Exact dimer ground states of a spin-(1, 1, ½, ½) chain with two dimers per cell

Each cell n ∈ ℤ has spins aₙ, bₙ, cₙ and dₙ of lengths 1, 1, ½ and ½ (ħ = 1), in that order. With Tₙ = aₙ + bₙ and Uₙ = cₙ + dₙ,

H = D + λV, D = Σₙ [0.5 Tₙ² + 0.5 Uₙ²], V = Σₙ [cₙ·Tₙ₊₁ + bₙ₊₁·Tₙ − cₙ₊₁·Uₙ].

Singlets on these dimers have energy 0. Bracket the range −λ₋ ≤ λ ≤ λ₊ in which no state is lower.

Bounds are rounded outwards (lower ones down, upper ones up), but values after ≈ are rounded to the nearest. Percentages come from the printed bounds.

If C is a spin, or a sum of spins, outside a dimer of total spin T, and has length at most ℓ, then −r T²/2 ≤ C·T ≤ ℓ T²/2, with r = 1 for ℓ = ½ and ℓ + 1 otherwise, the triplet being the worst case. H ≥ 0 as long as each dimer's term in D pays for its terms in λV.

For λ > 0, the terms of V, grouped by dimer, obey (cₙ₋₁ + bₙ₊₁)·Tₙ ≥ −(5/2) Tₙ²/2 and −cₙ₊₁·Uₙ ≥ −(1/2) Uₙ²/2, so λ₊ ≥ 2/5. H is also the sum of the translates of

(1/3) T₁² + (1/6) T₂² + 0.5 U₁² + λ[c₁·T₂ + b₂·T₁ − c₂·U₁],

which on a₁…c₂ first turns negative at |λ| = 0.5001 for total spin ½, 0.4931 for 3/2, 0.7226 for 5/2 and 0.9538 for 7/2 (and no sooner for any other), so λ₊ ≥ 0.493.

Any state with ⟨λV⟩ < 0 wins once |λ| > ⟨D⟩/|⟨V⟩|. Trial states that gained little or nothing are left out. As a product state that repeats every two cells, couple c₁ + b₃ (spin 3/2) with a₂ to total spin ½, pointing down, so that ⟨c₁·a₂⟩ = −5/6, ⟨a₂·b₃⟩ = −5/3, ⟨cᶻ₁⟩ = −5/18, ⟨bᶻ₃⟩ = −5/9 and ⟨aᶻ₂⟩ = 1/3; likewise c₂ + b₄ with a₃, pointing up; point d₁ up and d₂ down. Per cell this has ⟨D⟩ = 151/54 and ⟨V⟩ = −245/81, so λ₊ ≤ 453/490 ≈ 0.9245. The best state of a finite run, with singlets elsewhere, gives λ₊ ≤ 0.9172 on a₁…b₂ (total spin 1), 0.7605 on c₁…b₃ (1) and 0.7578 on c₁…d₃ (1). Matrix-product states of bond dimension χ give λ₊ ≤ 0.9251/1.4167 ≤ 0.653 (χ = 8), 0.7768/1.2674 ≤ 0.613 (χ = 16) and 0.7964/1.3070 ≤ 0.6094 (χ = 32). Sharing each term among its copies in a cluster, equally or optimally, gives these lower bounds on λ₊:

best cluster tried of each length | equal shares | optimized | short of 0.6094 by | time
a₁…c₂ | 0.470 | 0.493 | 19% | 0.08 s
c₁…b₃ | 0.456 | 0.502 | 18% | 0.2 s
c₁…c₃ | 0.458 | 0.502 | 18% | 0.7 s
c₁…d₃ | 0.444 | 0.502 | 18% | 3 s

So 0.502 ≤ λ₊ ≤ 0.6094. The lower bound comes from the row c₁…b₃, and the upper from the state with χ = 32, by separate certificates that are not printed.

For λ < 0, the terms of −V, grouped by dimer, obey −(cₙ₋₁ + bₙ₊₁)·Tₙ ≥ −(3/2) Tₙ²/2 and cₙ₊₁·Uₙ ≥ −Uₙ²/2, so λ₋ ≥ 2/3.

As a product state that repeats every cell, couple a₁ with b₁ to a singlet, so that ⟨a₁·b₁⟩ = −2; couple d₁ with c₂ to a singlet, so that ⟨d₁·c₂⟩ = −3/4. Per cell this has ⟨D⟩ = 3/4 and ⟨V⟩ = 3/4, so λ₋ ≤ 1. Finite runs give λ₋ ≤ 0.9931 on c₁…d₃ (total spin 1). Matrix-product states give λ₋ ≤ 1.3398/1.4653 ≤ 0.9144 (χ = 8), 0.8707/1.0044 ≤ 0.8669 (χ = 16) and 0.8963/1.0404 ≤ 0.8615 (χ = 32). Clusters give these lower bounds on λ₋:

best cluster tried of each length | equal shares | optimized | short of 0.8615 by | time
a₁…c₂ | 0.656 | 0.769 | 11% | 0.07 s
a₁…d₂ | 0.638 | 0.772 | 10% | 0.2 s
c₁…c₃ | 0.614 | 0.783 | 9.1% | 0.5 s
c₁…d₃ | 0.593 | 0.785 | 8.9% | 2 s

So 0.785 ≤ λ₋ ≤ 0.8615. The lower bound comes from the row c₁…d₃, and the upper from the state with χ = 32, by separate certificates that are not printed.